Effective mass along ∇y from the ground state's density, in an orthorhombic lattice with space group Pmc2₁

In the infinite continuum, H = −∇² + (∇²√ρ)/√ρ has ground state √ρ, where

ρ = 1 − 0.35 C₁ + 0.35 C₂ − 0.15 C₃ − 0.4 C₄
C₁ = cos x
C₂ = cos y
C₃ = sin y sin z
C₄ = cos x sin y cos z

The coordinates are the phases of the reciprocal basis vectors, in which ∇² = ∂x² + 1.5∂y² + 2∂z². For small k along ∇y the lowest band is φ|k|². Bound φ = m/m*, which is also a mean-field condensate's superfluid fraction at this density.

Bounds are rounded outwards (lower ones down, upper ones up). Percentages come from the printed numbers.

For periodic u, the state √ρ exp(iκ(y + u)) has energy κ²J, where J = ⟨ρ|∇(y + u)|²⟩ is a mean over the cell. The best u is exact to order κ², so φ = min J/1.5. Subdividing the cell proves 0.09 ≤ ρ ≤ 1.91, so φ ≥ 0.09. By Cauchy–Schwarz, any conserved current also gives a lower bound. A uniform one gives φ ≥ 1/⟨1/ρ⟩ ≥ 0.79, and straight streamlines (Leggett) the mean of each line's harmonic mean, φ ≥ 0.89. At fixed y, ρ averages to 1 + 0.35 cos y, so the best u(y) gives the harmonic mean of that, φ ≤ 0.937.

Any u has a residual r = ∇·ρ∇(y + u), and correcting it would lower J by exactly ⟨r (−∇·ρ∇)⁻¹ r⟩. Replacing ρ there by its extremes puts the minimum between J − R/0.09 and J − R/1.91, where R = ⟨r (−∇²)⁻¹ r⟩. These 16 waves are needed, with −∇²f = tf:

wave | t | mean square
f₁ = sin y | 1.5 | 1/2
f₂ = cos y sin z | 3.5 | 1/4
f₃ = cos x cos y cos z | 4.5 | 1/8
f₄ = sin z | 2 | 1/2
f₅ = cos x sin y | 2.5 | 1/4
f₆ = cos x cos z | 3 | 1/4
f₇ = cos y cos z | 3.5 | 1/4
f₈ = cos x cos y sin z | 4.5 | 1/8
f₉ = sin 2y | 6 | 1/2
f₁₀ = cos 2x cos y cos z | 7.5 | 1/8
f₁₁ = cos 2y sin z | 8 | 1/4
f₁₂ = cos x cos 2y cos z | 9 | 1/8
f₁₃ = cos 2x sin 2y | 10 | 1/4
f₁₄ = sin 2y cos 2z | 14 | 1/4
f₁₅ = cos x sin 2y sin 2z | 15 | 1/8
f₁₆ = cos 2x sin 2y cos 2z | 18 | 1/8

∇y·∇C₁ = 0, ∇y·∇C₂ = −1.5 f₁, ∇y·∇C₃ = 1.5 f₂ and ∇y·∇C₄ = 1.5 f₃. So u = 0 has r = −0.525 f₁ − 0.225 f₂ − 0.6 f₃ and R = 0.525²×(1/2)/1.5 + 0.225²×(1/4)/3.5 + 0.6²×(1/8)/4.5 ≈ 0.1055, giving 0.218 ≤ φ ≤ 0.964, which gains nothing from below. Next vary u in f₁, f₂ and f₃.

−∇·(C₁∇f₁) = (3/2) f₅
−∇·(C₂∇f₁) = (3/2) f₉
−∇·(C₃∇f₁) = −(3/2) f₁₁
−∇·(C₄∇f₁) = −(3/2) f₁₂
−∇·(C₁∇f₂) = (7/2) f₈
−∇·(C₂∇f₂) = f₄ + (5/2) f₁₁
−∇·(C₃∇f₂) = (3/4) f₉ − (7/4) f₁₄
−∇·(C₄∇f₂) = (7/4) f₁₅
−∇·(C₁∇f₃) = (7/4) f₇ + (11/4) f₁₀
−∇·(C₂∇f₃) = (3/2) f₆ + 3 f₁₂
−∇·(C₃∇f₃) = 2 f₁₅
−∇·(C₄∇f₃) = (3/8) f₉ + (5/8) f₁₃ + (7/8) f₁₄ + (9/8) f₁₆

With coefficients c₁, c₂ and c₃, J = 1.5 + 0.525 c₁ + 0.1125 c₂ + 0.15 c₃ + 0.75 c₁² + 0.875 c₂² + 0.5625 c₃². Near its minimum, u = −0.35 f₁ − 0.06 f₂ − 0.13 f₃ has J ≈ 1.3945 and
r = −0.015 f₂ − 0.015 f₃ + 0.021 f₄ − 0.18375 f₅ + 0.06825 f₆ − 0.079625 f₇ − 0.0735 f₈ + 0.1575 f₉ − 0.125125 f₁₀ + 0.13125 f₁₁ + 0.3465 f₁₂ − 0.0325 f₁₃ − 0.02975 f₁₄ − 0.081 f₁₅ − 0.0585 f₁₆.
Then R ≈ 0.00915 (its largest parts being 37% from f₅, 23% from f₉ and 18% from f₁₂), so 0.861 ≤ φ ≤ 0.927. The best u has the symmetry of ∇y·∇ρ, and all such waves up to a cutoff give:

symmetrized waves in u | J/1.5 ≤ | φ ≥ | φ ≤ | width/(1 − φ) | time
10 with t ≤ 4.5 | 0.927 | 0.885 | 0.925 | 51% | 1 ms
23 with t ≤ 9.5 | 0.9221 | 0.9159 | 0.9218 | 7.5% | 1 ms
56 with t ≤ 18 | 0.9215 | 0.9199 | 0.9214 | 1.9% | 1 ms
124 with t ≤ 32 | 0.92124 | 0.92093 | 0.92122 | 0.37% | 4 ms
276 with t ≤ 55.5 | 0.921186 | 0.921154 | 0.921185 | 0.039% | 7 ms
524 with t ≤ 86.5 | 0.9211801 | 0.9211766 | 0.9211800 | 0.0043% | 16 ms

So 1.0855641 ≤ m*/m ≤ 1.0855682. Second order in ρ − 1 gives 1 − 0.1055/1.5, which is provably too high, by about 11% of 1 − φ. Along ∇x, φ lies in [0.9280, 0.9281], so that direction is lighter. Along ∇z, φ lies in [0.9859, 0.9860], so that direction is lighter.

Changing the modulation gives:

ρ | second order | certified φ
1 − 0.175 C₁ + 0.175 C₂ − 0.075 C₃ − 0.2 C₄ | 0.9824 | [0.9820, 0.9821]
1 + 0.35 C₂ − 0.15 C₃ − 0.4 C₄ | 0.9297 | [0.9260, 0.9261]
1 − 0.35 C₁ − 0.15 C₃ − 0.4 C₄ | 0.9909 | [0.9900, 0.9901]
1 − 0.35 C₁ + 0.35 C₂ − 0.4 C₄ | 0.9321 | [0.9243, 0.9244]
1 − 0.35 C₁ + 0.35 C₂ − 0.15 C₃ | 0.9363 | [0.9306, 0.9307]